Extended Bose–Hubbard model on the cross-linked ladder at fixed chemical potential: moment bootstrap

Each site of the infinite cross-linked ladder (two legs, with both diagonals in every square) holds any number of bosons, n = b†b. A site has 2 leg bonds, 1 rung bond and 2 diagonal bonds.
H = −Σ_leg (b_i†b_j + h.c.) − ¼ Σ_rung (b_i†b_j + h.c.) − 2 Σ_diagonal (b_i†b_j + h.c.) + (3/2) Σ_leg n_i n_j + (3/8) Σ_rung n_i n_j + 3 Σ_diagonal n_i n_j + 8 Σ n_i(n_i − 1) − 15 Σ n_i.
Bound e, the lowest energy per site over all particle numbers.

Bounds and proved ranges are rounded outwards (lower ends down, upper ends up). Gaps come from the rounded bounds.

For a first lower bound, dropping (b_i − b_j)†(b_i − b_j) ≥ 0 and n_i n_j ≥ 0 from every bond leaves 8n(n − 1) − (85/4)n on each site. For n = 0, 1, 2, … this convex function starts 0, −85/4, −53/2, −63/4, 11, so e ≥ −53/2.

Trial states give the upper bounds −12.032 from a mean-field product with ⟨n⟩ = 1.04 and |⟨b⟩| = 0.86; −12.314 from a product of clusters of 4 sites; −12.361, −12.563, −12.616 and −12.623 from matrix-product states of bond dimension 2, 4, 8 and 12.

The bootstrap works with the moments of a large periodic lattice's ground state, which stays a ground state when averaged over the space group, complex conjugation and the global phase. Let 1 be a neighbour of site 0 across a leg bond, 2 be a neighbour across a rung bond and 3 be a neighbour across a diagonal bond, and average over the choices. Then
e = −15⟨n⟩ + 8⟨b†²b²⟩ − 2⟨b₀†b₁⟩ − ¼⟨b₀†b₂⟩ − 4⟨b₀†b₃⟩ + (3/2)⟨n₀n₁⟩ + (3/16)⟨n₀n₂⟩ + 3⟨n₀n₃⟩.
Minimizing this under constraints that the ground state obeys gives a lower bound. For any operators O, the matrix ⟨O†O′⟩ is positive (positivity), and ⟨[H, O]⟩ = 0 (stationarity). As no O can lower the energy, the matrix G(O, O′) = ½⟨O†[H, O′] + O′†[H, O]⟩ is positive too (stability). For example,
G(b, b) = 15⟨n⟩ − 16⟨b†²b²⟩ + 2⟨b₀†b₁⟩ + ¼⟨b₀†b₂⟩ + 4⟨b₀†b₃⟩ − 3⟨n₀n₁⟩ − (3/8)⟨n₀n₂⟩ − 6⟨n₀n₃⟩
G(b†, b†) = −15 + (211/8)⟨n⟩ + 16⟨b†²b²⟩ − 2⟨b₀†b₁⟩ − ¼⟨b₀†b₂⟩ − 4⟨b₀†b₃⟩ + 3⟨n₀n₁⟩ + (3/8)⟨n₀n₂⟩ + 6⟨n₀n₃⟩
G(n, n) = 2⟨b₀†b₁⟩ + ¼⟨b₀†b₂⟩ + 4⟨b₀†b₃⟩
G(b², b²) = 14⟨b†²b²⟩ − 32⟨b†³b³⟩ + 4⟨b₀†²b₀b₁⟩ + ½⟨b₀†²b₀b₂⟩ + 8⟨b₀†²b₀b₃⟩ − 6⟨b₀†²b₁†b₀²b₁⟩ − ¾⟨b₀†²b₂†b₀²b₂⟩ − 12⟨b₀†²b₃†b₀²b₃⟩
G(b†b², b†b²) = −⟨b†²b²⟩ − 33⟨b†³b³⟩ − 16⟨b†⁴b⁴⟩ + 4⟨b₀†²b₀b₁⟩ + ½⟨b₀†²b₀b₂⟩ + 8⟨b₀†²b₀b₃⟩ − 3⟨b₀†²b₁†b₀²b₁⟩ − (3/8)⟨b₀†²b₂†b₀²b₂⟩ − 6⟨b₀†²b₃†b₀²b₃⟩ + 2⟨b₀†³b₀²b₁⟩ + ¼⟨b₀†³b₀²b₂⟩ + 4⟨b₀†³b₀²b₃⟩ − 3⟨b₀†³b₁†b₀³b₁⟩ − (3/8)⟨b₀†³b₂†b₀³b₂⟩ − 6⟨b₀†³b₃†b₀³b₃⟩
G(b†², b†²) = −28 + (347/2)⟨n⟩ + 178⟨b†²b²⟩ + 32⟨b†³b³⟩ − 8⟨b₀†b₁⟩ − ⟨b₀†b₂⟩ − 16⟨b₀†b₃⟩ + 24⟨n₀n₁⟩ + 3⟨n₀n₂⟩ + 48⟨n₀n₃⟩ − 4⟨b₀†²b₀b₁⟩ − ½⟨b₀†²b₀b₂⟩ − 8⟨b₀†²b₀b₃⟩ + 6⟨b₀†²b₁†b₀²b₁⟩ + ¾⟨b₀†²b₂†b₀²b₂⟩ + 12⟨b₀†²b₃†b₀²b₃⟩
G(b, b†b²) = −⟨b†²b²⟩ − 16⟨b†³b³⟩ + 2⟨b₀†²b₀b₁⟩ + ¼⟨b₀†²b₀b₂⟩ + 4⟨b₀†²b₀b₃⟩ − 3⟨b₀†²b₁†b₀²b₁⟩ − (3/8)⟨b₀†²b₂†b₀²b₂⟩ − 6⟨b₀†²b₃†b₀²b₃⟩

The first rung is positivity for the operators 1, b₀², b₀³, and b, b† and n on site 0 and its 5 neighbours. Later rungs add stationarity and stability, which grow with the moments in use, and these groups of operators with their adjoints (not counting any that the first rung has):
hops (10 operators): b_i†b_j, n_j on bonds at site 0
far (48 operators): b within seven steps
cubics (52 operators): b_i, n_i b_i, n_i b_j, b_i†b_j² on the hops' bonds
pairs (21 operators): b_i², b_i b_j there
quartics (31 operators): b_i†²b_i², b_i†²b_i b_j, n_i n_j there
integers: ⟨O†(n₀ − m)(n₀ − m − 1)O′⟩ is positive, for m = 0…3 and O of degree 2 or less
Each dual certificate is checked in interval arithmetic. Its residual is controlled by a priori bounds ⟨b†ᵏbᵏ⟩ ≤ 2.4, 3.1, 3.0, 2.1, … for k = 1, 2, …, which follow from G(bᵏ, bᵏ) ≥ 0.

Each row keeps the earlier constraints. Where there was a choice, the first column shows the gap that each candidate would leave, and the best was taken. Gaps to −12.623 are relative to the size of the best trial state's hopping energy, which is 5.01.
gap if added | added | moments | largest matrix | e ≥ | gap | seconds (other candidates excluded)
– | first rung | 13 | 7 | −16.859 | 85% | 0.03
– | stationarity and stability | 36 | 7 | −16.859 | 85% | 0.03
hops 18%, far 85%, cubics 22%, pairs 85%, quartics 79%, integers 79% | hops | 189 | 17 | −13.536 | 18% | 0.1
far 18%, cubics 12%, pairs 13%, quartics 10%, integers 18% | quartics | 449 | 48 | −13.123 | 10% | 0.4
far 10%, cubics 8.8%, pairs 9.5%, integers 9.6% | cubics | 1157 | 48 | −13.064 | 8.8% | 3
far 5.7%, pairs 8.8%, integers 8.8% | far | 2897 | 56 | −12.909 | 5.7% | 25
pairs 5.7%, integers 5.6% | integers | 2897 | 56 | −12.902 | 5.6% | 24
– | pairs | 2897 | 56 | −12.897 | 5.5% | 31
The last rung has 221 stationarity equations. Its gap is 13% without stability, 9.5% without hops, 9.1% without cubics, 8.6% without far, 8.1% without quartics, 5.7% without integers, 5.6% without stationarity and 5.6% without pairs.

Some optimal moments of the first and last rungs follow. They are uncertified, and quantities at an optimum use their unrounded values. Extremizing a moment on the last rung, with the energy held below the best trial state's, proves a range for it. A dash marks a first-rung moment that isn't in e, or a range that wasn't calculated.
moment | first rung | last rung | proved range
⟨n⟩ | 1.15 | 1.06 | 0.96 to 1.16
⟨b†²b²⟩ | 0.18 | 0.41 | 0.24 to 0.58
⟨b₀†b₁⟩ | 1.15 | 0.77 | 0.52 to 0.91
⟨b₀†b₂⟩ | 1.153 | 0.754 | –
⟨b₀†b₃⟩ | 1.153 | 0.840 | –
⟨n₀n₁⟩ | 1.329 | 1.061 | –
⟨b†³b³⟩ | – | 0.053 | –
At the last optimum, G(b, b†b²)² ≤ G(b, b) G(b†b², b†b²) reads 0.824² ≤ 4.82 × 1.97. The bounds leave open whether the density is exactly 1. In all, −12.897 ≤ e ≤ −12.623. Fitted to the last rung's moments, the operator A ≈ b₀ + 0.89n₀b₀ − 0.1 Σ_leg b_j − 0.00005 Σ_rung b_j − 0.64 Σ_diagonal b_j + 0.097n₀ Σ_leg b_j − 0.23n₀ Σ_rung b_j + 0.22n₀ Σ_diagonal b_j + 0.027 Σ_leg n_j b_j − 0.54 Σ_rung n_j b_j − 0.13 Σ_diagonal n_j b_j has ⟨A†A⟩ = 0.0050 before rounding, against 1.1 for its first term alone, so its square is a nearly tight constraint.

With stationarity, stability, hops, quartics and cubics added, at other chemical potentials:
coefficient of Σ n | e ≥ | trial state's e | ⟨n⟩
−7 | −5.83 | −5.45 | 0.60 to 0.87
−11 | −9.14 | −8.71 | 0.76 to 1.04
−19 | −17.63 | −17.14 | 1.08 to 1.35
−23 | −22.84 | −22.31 | 1.24 to 1.51